Certified bond orders and spin correlations of an acyclic C₁₂H₁₄ non-Kekulé diradical in the Pariser–Parr–Pople model

The molecule is C₁₂H₁₄, with the SMILES [CH2]C(=C)C=CC(=C)C(=C)C([CH2])=C. Its 12 carbons, numbered in that order, have one π orbital each, and the 11 bonds are 1–2–3, 4–5–6–7, 8–9, 10–11, 2–4, 6–8, 8–10 and 10–12. The Hamiltonian is H = −t Σ hᵢⱼ + U Σ nᵢ↑nᵢ↓ + Σ Vᵢⱼ(nᵢ − 1)(nⱼ − 1), where hᵢⱼ = Σσ (c†ᵢσ cⱼσ + h.c.) hops along a bond. Here t = 2.4 eV and U = 8 eV. The geometry is idealized as flat, with bonds of 1.4 Å and 120° angles; 1–2–4–5, 2–4–5–6, 4–5–6–8, 5–6–8–10 and 6–8–10–11 are trans. The last sum has each pair of atoms once. At r Å apart, Vᵢⱼ is the screened form U/(2√(1 + 0.6117r²)) rounded to 0.01 eV, which at the shortest distances gives 2.70 eV at 1.40 Å, 1.87 eV at 2.42 Å and 1.66 eV at 2.80 Å.

Consider the lowest state of this finite lattice model with 12 π electrons and total spin S = Sᶻ = 0, or the equal mixture if there are several. We bound its expectation values of 12 local operators X, such as h₈₉, n₁↑n₁↓ and S₈·S₉. A bond's order is ⟨hᵢⱼ⟩/2.

Bounds are rounded outwards (lower ones down, upper ones up, after a tiny safety margin that can shift even round values). Ratios and percentages come from the printed numbers.

The Hückel levels are ±5.253, ±4.435, ±3.394, ±1.837, ±1.096 and 0 (twice) eV, so 12 free electrons leave an open shell, with two in the two orbitals at 0 eV. A Lanczos vector of spin 0 over 853,776 determinants shows that the lowest singlet has ⟨H⟩ ≤ −20.1539 eV, against −18.3096 eV for the best determinant found, a correlation energy of 1.8443 eV. So that singlet's ⟨X⟩ lies between the least and greatest values over all moments that obey its ceiling on ⟨H⟩, make ⟨A†B⟩ a positive semidefinite matrix, and have ⟨A†Z⟩ = 0 for Z = Σnᵢ − 12 and the total Sᶻ and S⁺. They are also invariant under spin rotations and particle–hole conjugation. A and B run over 1, cᵢσ, nᵢ, nᵢ↑nᵢ↓, cᵢ↑cᵢ↓ and the spins Sᵢ and the families below, together with adjoints, spin-rotated images and i ↔ j.

level | added | moments | ⟨H⟩ ≥ | room under the ceiling | room/correlation energy | seconds for all X
1 | nᵢ↓cᵢ↑ on the 12 atoms | 408 | −22.7688 | 2.6149 | 142% | 4.1
2 | c†ᵢσ cⱼσ′ and cᵢσ cⱼσ′ on the 11 bonds | 806 | −21.4764 | 1.3225 | 72% | 18
3 | Sᶻᵢcⱼ↑ + S⁻ᵢcⱼ↓ on the 11 bonds; nᵢcⱼ↑ on the 11 bonds | 1574 | −20.6473 | 0.4934 | 27% | 80
4 | stationarity conditions, ⟨[H, A†B]⟩ = 0, true of any eigenstate, for A and B of the form cᵢ↑ or nᵢ↓cᵢ↑ | 1706 | −20.6473 | 0.4934 | 27% | 100

Each end of each interval on ⟨X⟩ has its own verified certificate.

X | level 1 | level 2 | level 3 | level 4 | trial state
h₁₂ | [−0.39, 1.98] | [0.06, 1.88] | [0.446, 1.697] | [0.446, 1.697] | 1.167
h₂₃ | [−0.38, 1.99] | [0.06, 1.88] | [0.448, 1.697] | [0.448, 1.697] | 1.172
h₂₄ | [−0.50, 1.85] | [−0.05, 1.66] | [0.270, 1.375] | [0.270, 1.375] | 0.741
h₄₅ | [−0.24, 2.00] | [0.43, 1.94] | [0.838, 1.823] | [0.838, 1.823] | 1.497
h₈₉ | [−0.20, 2.00] | [0.34, 1.94] | [0.850, 1.843] | [0.850, 1.843] | 1.520
h₈,₁₀ | [−0.53, 1.75] | [−0.10, 1.57] | [0.199, 1.259] | [0.199, 1.259] | 0.666
h₈₉ − h₈,₁₀ | [−1.46, 2.27] | [−0.91, 1.83] | [−0.216, 1.507] | [−0.216, 1.507] | 0.854
n₁↑n₁↓ | [−0.01, 0.46] | [0.00, 0.31] | [0.016, 0.201] | [0.016, 0.201] | 0.094
n₂↑n₂↓ | [0.02, 0.43] | [0.05, 0.34] | [0.094, 0.268] | [0.094, 0.268] | 0.177
S₁·S₃ | [−0.75, 0.75] | [−0.61, 0.66] | [−0.388, 0.563] | [−0.388, 0.563] | 0.163
S₈·S₉ | [−0.74, 0.74] | [−0.67, 0.07] | [−0.577, −0.170] | [−0.577, −0.170] | −0.419
S₈·S₁₀ | [−0.69, 0.69] | [−0.50, 0.25] | [−0.317, 0.086] | [−0.317, 0.086] | −0.077

No level proves that bond 8–9 has a higher order than 8–10 or that the spins on atoms 1 and 3 are ferromagnetically correlated, as in the trial state. Subtracting level 4's intervals of h₈₉ and h₈,₁₀ would give [−0.409, 1.644], 1.19 times as wide as bounding the difference itself. Stationarity narrows no interval at these digits.

A worse trial state raises the ceiling. At level 3 the interval for h₈,₁₀ then grows like this:

ceiling raised by | room | interval | width/√room
0 | 0.4934 | [0.199, 1.259] | 1.5
0.5 | 0.9934 | [−0.034, 1.448] | 1.5
1 | 1.4934 | [−0.214, 1.580] | 1.5
7 | 7.4934 | [−1.391, 2.001] | 1.2

From the first row to the third, the width goes as the room to the power 0.48, near the ½ expected if the least energy at fixed ⟨X⟩ is quadratic in ⟨X⟩.